Ground-state positivity for a compass model on the complete bipartite graph of 2 + 4 sites

Each site has a spin ½ with Pauli matrices X, Y, Z, and a string is a product of these. Without a trial state, bound ⟨O⟩ from below in every ground state, for
  (a) H = X₁X₃ − Z₁Z₄ − Z₁Z₅ − Y₁Y₆ − Z₂Z₃ − X₂X₄ − Y₂Y₅ + X₂X₆
    O = Y₂Y₅
  (b) H = Z₁Z₃ + X₁X₄ + 2X₁X₅ + 2Y₁Y₆ + 2X₂X₃ + 2Z₂Z₄ + Y₂Y₅ + X₂X₆
    O = −Z₂Z₄

Lower bounds are rounded down. Percentages come from the rounded numbers as printed.

(a) No operator A can lower a ground state's energy E₀, so ⟨A†[H, A]⟩ = ⟨A†(H − E₀)A⟩ ≥ 0. Write Re for the Hermitian part. Squares have nonnegative means in any state. Take
  A₁ = 7Z₅ + 2iY₂X₅
    [H, A₁] = 4Z₁Y₂Y₅ − 4X₂Z₃X₅ + 4Z₂X₄X₅ − 14iY₂X₅ − 4Z₅ − 4Z₂X₅X₆
    Re(A₁†[H, A₁]) = −56 + 8Z₁Z₅ + 8Z₂Z₃ + 8X₂X₄ + 106Y₂Y₅ − 8X₂X₆
  A₂ = 10X₂ − 5iZ₂Y₅ + 4iY₂Z₃ − 4X₄ + 4X₆
    A₂†A₂ = 173 − 100Y₂Y₅ − 80Z₂Z₃ − 80X₂X₄ + 80X₂X₆ − 32X₄X₆
Let W = 10Re(A₁†[H, A₁]) + A₂†A₂, and compare it with O term by term:
operator | coefficient in W | in 960·O
Y₂Y₅ | 10·106 − 100 = 960 | 960
Z₁Z₅ | 10·8 = 80 | 0
Z₂Z₃ | 10·8 − 80 = 0 | 0
X₂X₄ | 10·8 − 80 = 0 | 0
X₂X₆ | 10·(−8) + 80 = 0 | 0
X₄X₆ | −32 | 0
1 | 10·(−56) + 173 = −387 | 0
So 960·O = W + 387 − 80Z₁Z₅ + 32X₄X₆. As ⟨W⟩ ≥ 0 and no string's mean exceeds 1 in size, ⟨O⟩ ≥ (387 − 80 − 32)/960 = 55/192 ≥ 0.2864.

Numerically (uncertified) the least mean is 0.394, of which the bound proves 73%.

(b) A commutator with H has mean 0 in any eigenstate. Take
  A₁ = 10X₄ − 4iZ₂Y₄ − X₁
    [H, A₁] = −2iY₁Z₃ + 8X₁Z₂Z₄ − 16X₄ + 4iZ₁Y₆ − 16Y₂X₃Y₄ + 40iZ₂Y₄ + 8X₂Y₄Y₅ − 8Y₂Y₄X₆
    Re(A₁†[H, A₁]) = −320 − 2Z₁Z₃ − 16X₁X₄ − 4Y₁Y₆ − 64X₂X₃ − 472Z₂Z₄ − 32Y₂Y₅ − 32X₂X₆ + 8Y₁Z₂Z₃Y₄ − 16Z₁Z₂Y₄Y₆ + 16X₁Y₂X₃Y₄ − 8X₁X₂Y₄Y₅ + 8X₁Y₂Y₄X₆
  A₂ = 4 + 2X₂X₃ + Y₂Y₅ + X₂X₆ − 2iX₁Z₂Y₄
    A₂†A₂ = 26 + 16X₂X₃ + 8Y₂Y₅ + 8X₂X₆ + 4X₃X₆ − 8X₁Y₂X₃Y₄ + 4X₁X₂Y₄Y₅ − 4X₁Y₂Y₄X₆
  i[H, X₁Z₂Y₄]/2 = −Y₁Z₂Z₃Y₄ − Z₂Z₄ + 2Z₁Z₂Y₄Y₆ + 2X₁Y₂X₃Y₄ + 2X₁X₄ − X₁X₂Y₄Y₅ + X₁Y₂Y₄X₆, whose mean is 0
Let W = Re(A₁†[H, A₁]) + 4A₂†A₂ + 8(i[H, X₁Z₂Y₄]/2):
operator | in W | in 480·O
Z₂Z₄ | −472 + 8·(−1) = −480 | −480
Z₁Z₃ | −2 | 0
X₁X₄ | −16 + 8·2 = 0 | 0
Y₁Y₆ | −4 | 0
X₂X₃ | −64 + 4·16 = 0 | 0
Y₂Y₅ | −32 + 4·8 = 0 | 0
X₂X₆ | −32 + 4·8 = 0 | 0
Y₁Z₂Z₃Y₄ | 8 + 8·(−1) = 0 | 0
Z₁Z₂Y₄Y₆ | −16 + 8·2 = 0 | 0
X₁Y₂X₃Y₄ | 16 + 4·(−8) + 8·2 = 0 | 0
X₁X₂Y₄Y₅ | −8 + 4·4 + 8·(−1) = 0 | 0
X₁Y₂Y₄X₆ | 8 + 4·(−4) + 8 = 0 | 0
X₃X₆ | 4·4 = 16 | 0
1 | −320 + 4·26 = −216 | 0
So 480·O = W + 216 + 2Z₁Z₃ + 4Y₁Y₆ − 16X₃X₆. Thus ⟨O⟩ ≥ (216 − 2 − 4 − 16)/480 = 97/240 ≥ 0.4041.

Numerically the least mean is 0.482, of which the bound proves 84%.